Quantum Max Cut on a graph with 6 vertices and 6 edges, with weights

On 6 qubits, hᵢⱼ = (1 − SWAPᵢⱼ)/2 projects on a singlet. Bound the top eigenvalue λ of Σ w hᵢⱼ over the 6 edges:
w = 3 on 1–2, 3–4, 5–6
w = 1 on 2–3, 2–5, 3–5

Bounds are rounded outwards (lower ones down, upper ones up). Percentages come from the printed bounds, and the share of λ that the matching achieves is rounded down.

Any state's score bounds λ from below. A maximum cut, {1,3,6} | {2,4,5}, misses 2–5, and scores 11/2 as a product state. Singlets on the matching 1–2, 3–4, 5–6 leave 1/4 on the other edges, and score 9 + 3/4 = 9.75.

From above, a star of d edges has Σh ≤ (d+1)/2, so the positive parts of 2⟨h⟩ − 1 form a fractional matching. Its dual, yᵢ + yⱼ ≥ w with y = 3 on {1,3,5} (0 elsewhere), gives λ ≤ (12 + 9)/2 = 10.5.

Squares of Hermitian operators are nonnegative, and expand by h² = h and {hᵢⱼ, hᵢₖ} = (hᵢⱼ + hᵢₖ − hⱼₖ)/2. Images are under the 6 symmetries generated by (3 5)(4 6) and (1 4)(2 3).
  (9 − 8h₁₂ − (h₂₃ + h₂₅))² = 81 − 72h₁₂ − 12.5(h₂₃ + h₂₅) − 4(h₁₃ + h₁₅) − 0.5h₃₅, weight 2, 3 images
The weighted sum is ≥ 0, with constant 3×2×81 = 486. Dropping non-edges, each coefficient of −h should reach 51w:
  1–2, 3–4, 5–6: 2×72 = 144, short by 9 each
  2–3, 2–5, 3–5: 2×2×12.5 + 2×0.5 = 51
Since h ≤ 1, λ ≤ (486 + 27)/51 < 10.0589.

Diagonalization certifies 9.84232 ≤ λ ≤ 9.84233. Measured from the lower end, the stars are 6.7% off and these squares 2.2%. At level k of a hierarchy, a semidefinite program finds the best sum of squares of degree-k polynomials in Paulis or swaps:
  Pauli level 1 (4 moments): λ ≤ 10.8751, 10% off
  swap level 1 (14 moments): λ ≤ 9.84233, <0.001% off
  Pauli level 2 (14 moments): λ ≤ 9.84233, <0.001% off
  swap level 2 (19 moments): λ ≤ 9.84233, <0.001% off

Total spin 3 scores 0. For each lower total spin S, the top eigenvalue, and its bound from swap level 1 with ⟨hS²⟩ = S(S+1)⟨h⟩ imposed:
  S = 2, irrep [5,1], dimension 6 − 1 = 5: x/2 ≈ 3.927, where x² − 9x + 9 = 0; bound 4.135
  S = 1, irrep [4,2], dimension 15 − 6 = 9: x/2 ≈ 7.124, where x³ − 24x² + 156x − 243 = 0; bound 7.816
  S = 0, irrep [3,3], dimension 20 − 15 = 5: x/2 ≈ 9.842, where x² − 27x + 144 = 0; bound 9.843
Only S = 0 has a bound reaching λ.

By the printed squares alone, the matching achieves 9.75/10.0589 ≥ 96.9% of λ.